Replacing the long-range repulsion in an acyclic C₁₁H₁₃ radical by a short-range lower bound

The molecule is C₁₁H₁₃, with the SMILES [CH2]C(=C)C(C=C)=CC=CC=C. Its 11 carbons, numbered in that order, have one π orbital each, and the 10 bonds are 1–2–3, 4–5–6, 7–8–9–10–11, 2–4 and 4–7. The Hamiltonian is H = −t Σ hᵢⱼ + U Σ nᵢ↑nᵢ↓ + Σ Vᵢⱼ(nᵢ − 1)(nⱼ − 1), where hᵢⱼ = Σσ (c†ᵢσ cⱼσ + h.c.) hops along a bond. Here t = 2.4 eV and U = 8 eV. The geometry is idealized as flat, with bonds of 1.4 Å and 120° angles; 1–2–4–7, 7–4–5–6, 2–4–7–8, 4–7–8–9, 7–8–9–10 and 8–9–10–11 are trans. The last sum has each pair of atoms once. At r Å apart, Vᵢⱼ is the screened form U/(2√(1 + 0.6117r²)) rounded to 0.01 eV, which at the shortest distances gives 2.70 eV at 1.40 Å, 1.87 eV at 2.42 Å and 1.66 eV at 2.80 Å.

E₀ is the lowest energy of this finite Pariser–Parr–Pople model with 11 π electrons. How much of the repulsion can a short-range model keep, while staying below it as an operator?

Bounds are rounded outwards (lower ones down, upper ones up), and the uniform repulsion W is rounded down. Errors come from the printed numbers.

Up to one-body terms the repulsion is ½Σᵢⱼ Vᵢⱼnᵢnⱼ, with Vᵢᵢ = U. Some of its rows are:
atom 1: 8.00, 2.70, 1.87, 1.87, 1.66, 1.87, 1.31, 1.02, 0.82, 0.69, 0.59
atom 2: 2.70, 8.00, 2.70, 2.70, 1.87, 1.66, 1.87, 1.31, 1.02, 0.82, 0.69
atom 3: 1.87, 2.70, 8.00, 1.87, 1.31, 1.16, 1.66, 1.16, 0.98, 0.78, 0.68
atom 4: 1.87, 2.70, 1.87, 8.00, 2.70, 1.87, 2.70, 1.87, 1.31, 1.02, 0.82
atom 5: 1.66, 1.87, 1.31, 2.70, 8.00, 2.70, 1.87, 1.66, 1.16, 0.98, 0.78
atom 6: 1.87, 1.66, 1.16, 1.87, 2.70, 8.00, 1.31, 1.16, 0.89, 0.78, 0.65

Put xᵢ = nᵢ − 1, so that Σxᵢ = 0; all eigenvalues below are on such neutral vectors. If V − W is positive semidefinite on them, dropping ½x·(V − W)x can only lower the energy. This is Onsager's argument, and it leaves the repulsion W and a one-body potential. The simpler model's ground state, tried in the full H, also gives an upper bound. A uniform on-site W can be as large as V's least eigenvalue, 4.642 eV, whose charge pattern is (0.14, −0.50, 0.19, 0.62, −0.34, 0.11, −0.36, 0.21, −0.08, 0.02, −0.01). With W = 4.64 eV, the dropped term's mean in H's numerical ground state is spread over V's eigenvectors as follows.

eigenvalue v | ⟨x²⟩ along it | ½(v − 4.64)⟨x²⟩
4.642 | 0.5450 | 0.001
4.871 | 0.5212 | 0.060
4.975 | 0.4802 | 0.080
5.106 | 0.4596 | 0.107
5.506 | 0.4235 | 0.183
5.870 | 0.2230 | 0.137
6.257 | 0.2381 | 0.193
7.775 | 0.1134 | 0.178
8.008 | 0.0993 | 0.167
11.550 | 0.0447 | 0.154

A small semidefinite program then chooses, for each of three ranges, a W that is positive semidefinite on neutral vectors and makes that mean nearly least, and V − W ⪰ 0 is checked exactly after rounding. The table has each entry where some W isn't 0.

atom or pair | V | W on-site | W up to one bond | W up to two bonds
1 | 8.00 | 5.52 | 5.49 | 6.23
2 | 8.00 | 4.38 | 5.67 | 6.26
3 | 8.00 | 5.39 | 5.91 | 6.20
4 | 8.00 | 4.34 | 5.46 | 6.06
5 | 8.00 | 4.66 | 5.52 | 6.05
6 | 8.00 | 5.31 | 5.97 | 5.92
7 | 8.00 | 5.01 | 5.60 | 5.74
8 | 8.00 | 4.36 | 5.37 | 5.52
9 | 8.00 | 5.25 | 4.97 | 6.61
10 | 8.00 | 4.17 | 5.83 | 6.64
11 | 8.00 | 6.09 | 6.59 | 7.13
1–2 | 2.70 | 0 | 0.62 | 1.06
2–3 | 2.70 | 0 | 0.65 | 1.11
2–4 | 2.70 | 0 | 0.49 | 0.97
4–5 | 2.70 | 0 | 0.38 | 0.91
4–7 | 2.70 | 0 | 0.47 | 0.70
5–6 | 2.70 | 0 | 0.64 | 0.88
7–8 | 2.70 | 0 | 0.54 | 0.59
8–9 | 2.70 | 0 | 0.22 | 0.90
9–10 | 2.70 | 0 | 0.27 | 1.42
10–11 | 2.70 | 0 | 1.02 | 1.63
1–3 | 1.87 | 0 | 0 | 0.55
1–4 | 1.87 | 0 | 0 | 0.37
2–5 | 1.87 | 0 | 0 | 0.17
2–7 | 1.87 | 0 | 0 | 0.20
3–4 | 1.87 | 0 | 0 | 0.27
4–6 | 1.87 | 0 | 0 | 0.34
4–8 | 1.87 | 0 | 0 | 0.11
5–7 | 1.87 | 0 | 0 | 0.12
7–9 | 1.87 | 0 | 0 | 0.29
8–10 | 1.87 | 0 | 0 | 0.20
9–11 | 1.87 | 0 | 0 | 0.87

Each interacting model's energy is certified by Barta's inequality in Lieb's cone of spin-reflection-positive states, in about 0.8 s. The best determinant found gives −17.190 eV, which is 1.896 eV above the last row's upper bound. Errors are measured from that bound, as shares of this correlation energy.

W | largest eigenvalue of V − W | dropped term's mean in H's state | Σ⟨nᵢ↑nᵢ↓⟩ in the simpler model | E₀ ≥ | E₀ ≤ | lower bound's error
none (Hartree) | 11.55 | 8.564 | 2.62 | −30.563 | −16.015 | 605%
uniform on-site | 6.91 | 1.260 | 1.74 | −20.459 | −18.958 | 72%
on-site | 6.63 | 0.899 | 1.68 | −20.060 | −19.000 | 51%
up to one bond | 5.00 | 0.467 | 1.64 | −19.579 | −19.058 | 26%
up to two bonds | 2.79 | 0.276 | 1.61 | −19.372 | −19.077 | 15%
all of V | 0.00 | 0.000 | 1.57 | −19.087 | −19.086 | –

Cutting V off in the fluctuations x, while keeping the one-body potential, isn't safe. Taking U alone or U and the bonds' Vᵢⱼ as W leaves least eigenvalues of −3.36 and −3.68 eV in V − W, and gives energies of about −15.567 and −18.913 eV, both above E₀.